Weighted clusters for a compass–Γ-type model on a four-coordinated tetragonal net, K = (1, 1), Γ = 0.2

Spins 1/2 with Pauli matrices σ = (X, Y, Z) sit on an infinite four-coordinated tetragonal net. Its 3D cell has four sites (A1 to A4), and A4(0,0,1) is A4 shifted by (0,0,1) cells. Each cell's eight bonds form two symmetry classes:
class 1, K₁ = 1: x-bonds A1–A2, A1–A3, A2–A4, A3–A4(0,0,1) (making chains)
class 2, K₂ = 1: y-bonds A1–A2(0,−1,−1), A1–A3(1,0,0), A2–A4(1,0,−1), A3–A4(0,−1,1) (making chains)
H = Σ K σᵞᵢσᵞⱼ + Γ Σ (σᵅᵢσᵝⱼ + σᵝᵢσᵅⱼ) counts each bond once, with Γ = 0.2. Here γ is the bond's own axis, and α and β are the other two. Bound the ground-state energy per site, e.

Bounds are rounded outwards (lower ones down, upper ones up), and a tiny safety margin can shift even round values. Gaps and percentages come from the printed numbers.

Let k₁, k₂ be the means of ⟨σᵞσᵞ⟩ over each class and g₁, g₂ those of ⟨σᵅσᵝ + σᵝσᵅ⟩ over each class. Then e = k₁ + k₂ + 0.2 g₁ + 0.2 g₂. One bond is diagonal in Bell states, with levels −1, −1, 0.6, 1.4. Term by term, e ≥ −2 × 1 = −2.0000.

Any state bounds e from above. These repeat a unit along the given cell vectors, perhaps with commuting or disjoint gates on top, so that interval arithmetic can evaluate them on the infinite lattice.
optimized unit | repeated by | e ≤
four unentangled spins | (1,0,0) (0,1,0) (0,0,1) | −1.0744
four spins with 8 commuting gates exp(−iθSᶻSᶻ), one a bond, in local axes | (1,0,0) (0,1,0) (0,0,1) | −1.1490
one 16-site cluster | (1,0,0) (0,2,1) (0,0,2) | −1.1318
one 16-site cluster joined by four 4-site gates | (1,0,0) (0,2,1) (0,0,2) | −1.1510

For Anderson's cluster bound, spread one cell's total couplings, 4 for k₁, 4 for k₂, 0.8 for g₁ and 0.8 for g₂, over the matching terms in a cluster, to make an operator W. Averaged over its symmetry copies, ⟨W⟩ = 4e in the ground state, so e ≥ λ/4 for its lowest eigenvalue λ. The weights can be tuned, and other terms added with weights that cancel over equivalent places, since neither changes that average. These are four of 28 clusters tried with tuned weights, each the best trade-off of bound and simplicity in its size range, except III, picked as a weaker contrast:
I, a class-1 bond with two of its six neighbours and two further sites: A1, A2, A1(0,1,1), A2(0,−1,−1), A3(0,1,1), A4(0,−1,−1)
II, an octagon: A1, A3, A1(−1,0,0), A2(−1,0,0), A4(0,0,−1), A3(0,0,−2), A4(0,−1,−1), A2(0,−1,−1)
III, an octagon: A1, A2, A4, A2(−1,0,1), A4(−1,0,1), A3(−1,0,0), A1(−1,0,0), A3
IV, an octagon with two of its 16 neighbours: A1, A3, A1(−1,0,0), A2(−1,0,0), A4(0,0,−1), A3(0,0,−2), A4(0,−1,−1), A2(0,−1,−1), A2, A2(0,0,−1)

The table has certified lower bounds on e, with the number of free weights in brackets. The gap is from a row's best bound to the best trial state's energy, relative to that energy's magnitude, 1.1510.
cluster | sites | bonds by class | equal weights | tuned weights | added pair terms | gap | seconds
I | 6 | 3+2 | −1.4100 | −1.3604 (2) | −1.3539 (13) | 18% | 0.2
II | 8 | 4+4 | −1.3269 | −1.3269 (4) | −1.3269 (50) | 15% | 0.3
III | 8 | 6+2 | −1.5487 | −1.4503 (2) | −1.4306 (13) | 24% | 0.8
IV | 10 | 6+4 | −1.3474 | −1.3071 (6) | not run | 14% | 2
On IV, tuned weights close 21% of the gap from −1.3474. The 6 sites of I beat the 8 of III by 0.0767.

Number the sites of IV from 1 to 10. Each row's terms share its weight evenly.
for | terms | equal weight | mean in a ground state of that W | tuned weight
k₁ | 1–2, 5–6 | 4/3 | −0.588 | 1.8
k₁ | 1–9, 5–10 | 4/3 | −0.818 | 0.3
k₁ | 3–4, 7–8 | 4/3 | −0.559 | 1.9
k₂ | 1–8, 4–5 | 2 | −0.537 | 2.1
k₂ | 2–3, 6–7 | 2 | −0.734 | 1.9
g₁ | 1–2, 5–6 | 4/15 | −0.068 | 0.3
g₁ | 1–9, 5–10 | 4/15 | −0.118 | 0.1
g₁ | 3–4, 7–8 | 4/15 | −0.199 | 0.4
g₂ | 1–8, 4–5 | 0.4 | −0.230 | 0.4
g₂ | 2–3, 6–7 | 0.4 | −0.080 | 0.4
Equal weights let k₁ be −0.818 on 1–9 but −0.559 on the equivalent 3–4. Tuning gives these two terms the weights 0.15 and 0.95, and both means become −0.650 in a mixture of the tuned W's lowest states. With these rounded weights, interval Cholesky factorization proves W ≥ −5.2296, so e ≥ −1.3074. The table's −1.3071 comes from a separate certificate, with the weights tuned to seven decimals.

The best lower bound is the table's entry for IV with tuned weights, whose certificate isn't printed. So −1.3071 ≤ e ≤ −1.1510, which is 0.0766 to 0.2327 below the unentangled state's −1.0744. Diagonalizing 16 sites with periods (1,1,0) (1,−1,−1) (0,0,2) gives an uncertified −1.1832.
uncertified mean | optimum of cluster IV | best trial state | difference × coefficient in e
k₁ | −0.6498 | −0.2632 | 0.3866
k₂ | −0.6134 | −0.8162 | −0.2028
g₁ | −0.0941 | −0.2811 | −0.0374
g₂ | −0.1251 | −0.0771 | 0.0096
The last column adds up to 0.1560, which differs from cluster IV's gap of 0.1561 owing to rounding.

Retuning cluster II, without added terms, at other values of Γ gives these bounds, beside its uncertified means:
Γ | e ≥ | k₁ | k₂ | g₁ | g₂
−0.4 | −1.3978 | −0.59 | −0.59 | 0.26 | 0.26
−0.2 | −1.3269 | −0.64 | −0.64 | 0.11 | 0.11
0 | −1.3066 | −0.65 | −0.65 | 0.00 | 0.00
0.4 | −1.3978 | −0.59 | −0.59 | −0.26 | −0.26
0.6 | −1.5399 | −0.50 | −0.50 | −0.45 | −0.45
1 | −2.0001 | −0.33 | −0.33 | −0.67 | −0.67
Used as a trial state at another Γ, the original ground state has energy e + (g₁ + g₂)(Γ − 0.2), which can't be below that row's bound. Since e ≤ −1.1510, Γ = 0.6 gives g₁ + g₂ ≥ (−1.5399 + 1.1510)/0.4 ≥ −0.973 and Γ = −0.4 gives g₁ + g₂ ≤ (−1.3978 + 1.1510)/(−0.6) ≤ 0.412.